Relaxation rate of a facilitated spin chain with a softened constraint

In equilibrium the sites of an infinite chain independently hold 0 or 1, with probabilities 1/5 and 4/5. Site i is redrawn at rate 1 if at least one of the sets {i + 2} and {i + 1, i + 3} holds only 1's, and at rate 1/10 otherwise. Bound the generator's gap Δ.

All bounds are rounded outwards (lower ones down, upper ones up). The percentage width comes from the printed bounds, as does the percentage after “at least”, which is rounded down.

Minus the generator is H = Σhᵢ, where hᵢ = g(1 − average over site i), and the rate g depends on the context, which is written with a dot for that site. Comparison with independent sites gives Δ ≥ 1/10.

On 2 free sites (in parentheses) between fixed ones, the nonzero blocks of H are
(00,01,10,11)000 (and 1 more with this spectrum): [[8,−4,−4,0], [−1,5,0,−4], [−1,0,5,−4], [0,−1,−1,2]]/50, eigenvalues 0, 1/10 (×2), 1/5
(00,01,10,11)010 (and 1 more with this spectrum): [[44,−40,−4,0], [−10,50,0,−40], [−1,0,41,−40], [0,−10,−10,20]]/50, characteristic polynomial x(x − 1)(50x² − 105x + 46), eigenvalues 0, (21 − √73)/20, 1, (21 + √73)/20
(00,01,10,11)100: [[44,−4,−40,0], [−1,41,0,−40], [−10,0,14,−4], [0,−10,−1,11]]/50, eigenvalues 0, 1/10, 1, 11/10
(00,01,10,11)101 (and 2 more with this spectrum): [[8,−4,−4,0], [−1,5,0,−4], [−1,0,5,−4], [0,−1,−1,2]]/5, eigenvalues 0, 1 (×2), 2

On 3 free sites, the slowest blocks of H are
(000,001,010,011,100,101,110,111)000 (and 1 more with this spectrum): [[12,−4,−4,0,−4,0,0,0], [−1,45,0,−4,0,−40,0,0], [−1,0,9,−4,0,0,−4,0], [0,−1,−1,42,0,0,0,−40], [−1,0,0,0,9,−4,−4,0], [0,−10,0,0,−1,15,0,−4], [0,0,−1,0,−1,0,6,−4], [0,0,0,−10,0,−1,−1,12]]/50, characteristic polynomial x(10x − 1)²(5x − 1)(500x² − 600x + 91)(125x² − 175x + 39), eigenvalues 0, 1/10 (×2), (30 − √445)/50, 1/5, (35 − √445)/50, …
(000,001,010,011,100,101,110,111)100: [[48,−4,−40,0,−4,0,0,0], [−1,81,0,−40,0,−40,0,0], [−10,0,54,−4,0,0,−40,0], [0,−10,−1,51,0,0,0,−40], [−1,0,0,0,45,−4,−40,0], [0,−10,0,0,−1,51,0,−40], [0,0,−10,0,−10,0,24,−4], [0,0,0,−10,0,−10,−1,21]]/50, eigenvalues 0, 1/10, 0.699, 1, 1.02, …

A short certificate, checked exactly, is M = 0.2{h₁,h₂} + 0.15{h₂,h₃} + 0.65{h₃,h₄} + 0.4{h₁,h₃} + 0.6{h₂,h₄} + {h₁,h₄} + ΣᵢΣ_P aᵢ(P) g(P) Pᵢ ≥ 0, where h = Σg(P) P, with one projector P for each context:
context | g | a₁, a₂, a₃, a₄ | g − Σa
·000 | 1/10 | −0.25, −0.2, −0.1, 0.2 | 0.45
·001 | 1/10 | −0.45, −0.4, 0.3, 0.2 | 0.45
·010 | 1 | 0, 0.4, 0, 0.15 | 0.45
·011 | 1 | 0.4, 0.4, −0.35, 0.1 | 0.45
·100 | 1/10 | −0.25, −0.2, 0.05, 0.05 | 0.45
·101 | 1 | 0.25, 0, 0.25, 0.05 | 0.45
·110 | 1 | 0.15, 0.38, 0.01, 0.01 | 0.45
·111 | 1 | 0.28, 0.1, 0.15, 0.02 | 0.45
The anticommutators have total weight 1 at each distance up to 3, as in H², and farther terms commute and have products ≥ 0. So the translates of M add up to at most H² − 0.45H, and Δ ≥ 0.45.

Upper bounds. A test function Σₓe^(ikx)uₓ gives Δ ≤ f/S, its Dirichlet form over its variance, per site. Below, [w] is 1 where the string w occurs and 0 elsewhere. For u = [0] at k = 0, f sums probability × rate × |change|² over one direction of each move that contributes: (1→0)00 4/125 × 1/50 × 1; (1→0)01 16/125 × 1/5 × 1; (1→0)100 16/625 × 1/50 × 1; (1→0)101 64/625 × 1/5 × 1; (1→0)11 64/125 × 1/5 × 1. S is the Fourier sum of the covariances at all distances, and both come from unrounded values. The best few distinct bounds from each length of string, with k the best multiple of π/2 or π/3 for each u:
u | mean | covariance at distance 0, 1, … | k | S | f | Δ ≤
[0] | 1/5 | 4/25 | 0 | 4/25 | 0.14963 | 0.936
[10] | 4/25 | 84/625, −16/625 | π | 116/625 | 0.188 | 1.02
[11] | 16/25 | 144/625, 64/625 | 0 | 272/625 | 0.441 | 1.02
[101] | 16/125 | 0.112, −256/15625, 64/15625 | π | 0.1526 | 0.1564 | 1.03
[111] | 64/125 | 0.250, 0.147, 0.0655 | 0 | 2112/3125 | 292864/390625 | 416/375
[1111] | 256/625 | 0.242, 0.160, 0.0944, 0.0419 | 0 | 0.8343 | 1.002 | 1.21
[11111] | 1024/3125 | 0.220, 0.155, 0.102, 0.0604, … | 0 | 0.909 | 1.18 | 1.30
[111111] | 0.262 | 0.193, 0.141, 0.0991, 0.0655, … | 0 | 0.916 | 1.28 | 1.40
Optimizing u on 2, 3, 7, 9 sites (2, 4, 64, 256 parameters, 0.9 s) gives Δ ≤ 0.932, 0.876, 0.828, 0.827.

Lower bounds. Let εₘ be the least nonzero level of m consecutive terms with the worst fixed boundary. Terms more than 3 apart commute, so their products are ≥ 0, and ‖h‖ ≤ 1. Squaring the block and adding its translates, as Knabe did, then gives Δ ≥ (mεₘ − 3²)/(m − 3), which no length below makes positive. More flexibly, a semidefinite program makes Σᵢⱼhᵢhⱼ/(m − |i − j|) − γΣhᵢ/m + Y⊗1 − 1⊗Y ≥ 0 on the block, where Y acts on the excited states of m − 1 terms, within each class of strings that they connect. Over all translates Y cancels and only distant products are missing, so H² ≥ γH and Δ ≥ γ.
m | largest matrix | εₘ ≥ | that boundary | unknowns in Y | γ | seconds
4 | 16 | 1/10 | …000 | 224 | 0.509 | 0.1
5 | 32 | 1/10 | …000 | 960 | 0.662 | 0.6
6 | 64 | 1/10 | …000 | 3968 | 0.802 | 21
7 | 128 | 0.099999 | …000 | – | not run | 0.08
8 | 256 | 0.099999 | …000 | – | not run | 0.4

What mattered at m = 5. Each version of that inequality is limited by a worst block state (uncertified), whose products at distance 0, 1, … add up to about the best γ, in units of its energy. With Y = 0 it has ≈0, ≈0, ≈0, 40, 60% of its energy on successive terms (averaged over degenerate states), whereas Y forces equal shares.
version | % of its energy in the leading contexts | products by distance | γ
Y = 0 | ·100: 52, ·000: 28, ·001: 20 | 0.1000, ≈0, ≈0, ≈0, ≈0 | 0.0999
no products beyond distance 3 | ·000: 89, ·010: 6, ·101: 2, ·100: 1, the rest: 2 | 0.180, 0.133, 0.078, 0.138 | 0.528
full | ·000: 80, ·010: 11, ·101: 3, ·110: 2, the rest: 4 | 0.254, 0.120, 0.036, 0.127, 0.124 | 0.662

So 0.802 ≤ Δ ≤ 0.827, a width of 3.0% of the upper bound. The level ε₈ ≤ 0.100001, with ≈0, ≈0, ≈0, ≈0, ≈0, ≈0, 40, 60% of its energy on successive terms (averaged over its degenerate states), lies at least 87% below Δ: the ends put it inside the bulk gap.